Heat-bath dynamics of the ferromagnetic Ising chain in a field

Each site of an infinite chain has a spin + or −. A configuration's weight has a factor 3 for each pair of equal neighbours and 3 for each + spin. At rate 1 each site is redrawn given all the others. Bound the generator's gap Δ in equilibrium.

All bounds are rounded outwards (lower ones down, upper ones up). The percentage width comes from the printed bounds, as does the percentage after “at least”, which is rounded down.

Minus the generator is H = Σhᵢ, with projectors hᵢ = 1 − (conditional average over site i). In each context, with a dot for that site, the odds of +:− are
27:1 in +·+
3:1 in +·− −·+
1:3 in −·−

Path coupling gives Δ ≥ κ if a one-site difference between two copies always heals faster, by κ, than it spreads. It spreads to a neighbour at the difference of that neighbour's two flip rates. The worst contexts, one for each net rate:
context | healing rate | spreading rates at offsets −1,1 | net
++·++ | 1 | 3/14, 3/14 | 4/7
++·+− | 1 | 3/14, 1/2 | 2/7
−+·+− | 1 | 1/2, 1/2 | 0
So it fails.

H² is H plus anticommutators, and only nearby ones can be negative. They obey {hᵢ,hⱼ} ≥ −c(hᵢ + hⱼ), with c the largest canonical correlation below 1 between the two sites, given the rest. The leading cases, one for each nonzero value:
context | joint weights | c²
+··+ | [[81,3], [3,1]] | 72²/(84·4·84·4) = 9/196
+··− | [[27,9], [1,3]] | 72²/(36·4·28·12) = 3/28
−··− | [[3,1], [1,3]] | 8²/(4·4·4·4) = 1/4
So c ≤ 1/2: H² ≥ (1 − 2c)H just fails.

The transfer matrix on +, − is [[9,1], [3,3]]. From x² − 12x + 24 = 0 its top eigenvalue is 6 + 2√3, with left vector (1, 0.1547) and right (1, 0.4641). Unrounded, these give P(++) = 0.887, P(+−) = 0.046, P(−+) = 0.046, P(−−) = 0.021.

Upper bounds. A test function Σₓe^(ikx)uₓ gives Δ ≤ f/S, its Dirichlet form over its variance, per site. Below, [w] is 1 where the string w occurs and 0 elsewhere. For u = spin at k = 0, f sums probability × rate × |change|² over one direction of each move that contributes: +(−→+)+ 0.0312 × 27/28 × 4; +(−→+)− 0.0145 × 3/4 × 4; −(−→+)+ 0.0145 × 3/4 × 4; −(−→+)− 0.00673 × 1/4 × 4. S is the Fourier sum of the covariances at all distances, and both come from unrounded values. The best few distinct bounds from each length of string, with k the best multiple of π/2 or π/3 for each u:
u | mean | covariance at distance 0, 1, … | k | S | f | Δ ≤
spin | 0.866 | 0.250, 0.0670, 0.0179 | 0 | 0.433 | 0.214 | 0.495
[++] | 0.887 | 0.100, 0.0565, 0.0151 | 0 | 0.254 | 0.142 | 0.560
[−−] | 0.0212 | 0.0208, 0.00628, 0.00168 | 0 | 0.03794 | 0.02849 | 0.751
[+++] | 0.844 | 0.132, 0.0905, 0.0511 | 0 | 0.452 | 0.277 | 0.613
[++−] | 0.0435 | 0.0416, −0.00189, −0.00189 | 0 | 0.03266 | 0.02839 | 0.870
[++++] | 0.802 | 0.159, 0.119, 0.0818, 0.0462 | 0 | 0.687 | 0.448 | 0.653
Optimizing u on 2, 3, 4, 7, 9 sites (2, 4, 8, 64, 256 parameters, 0.5 s) gives Δ ≤ 0.4927, 0.4861, 0.48450, 0.48411, 0.48410 at k = 0.

Lower bounds. Let εₘ be the least nonzero level of m consecutive terms with the worst fixed boundary. Terms more than 1 apart commute, so their products are ≥ 0, and ‖h‖ ≤ 1. Squaring the block and adding its translates, as Knabe did, then gives Δ ≥ (mεₘ − 1)/(m − 1). Gosset and Mozgunov's weights j(m + 1 − j) on the terms give (75/77)(ε₈ − 1/15) at m = 8. A semidefinite program also finds a γ for which H² − γH splits into positive m-term pieces and positive distant products, so Δ ≥ γ.
m | largest matrix | εₘ ≥ | that boundary | Knabe | Gosset–Mozgunov | unknowns in the program | γ | seconds
2 | 4 | 1/2 | −…− | none | none | 4 | 0.249 | 0.02
3 | 8 | 0.4082 | −…− | 0.1123 | 0.150 | 24 | 0.401 | 0.02
4 | 16 | 0.3998 | −…− | 0.199 | 0.237 | 112 | 0.468 | 0.04
5 | 32 | 0.4115 | −…− | 0.264 | 0.293 | 480 | 0.4811 | 0.1
6 | 64 | 0.4255 | −…− | 0.3106 | 0.330 | 1984 | 0.48348 | 2
7 | 128 | 0.4365 | −…− | 0.342 | 0.353 | 8064 | 0.48393 | 86
8 | 256 | 0.4441 | −…− | 0.364 | 0.367 | – | not run | 0.2

So 0.48393 ≤ Δ ≤ 0.48410, a width of 0.035% of the upper bound. The level ε₈ ≤ 0.4442, with 5, 14, 16, 15, 15, 16, 14, 5% of its energy on successive terms, lies at least 8.2% below Δ: the ends put it inside the bulk gap.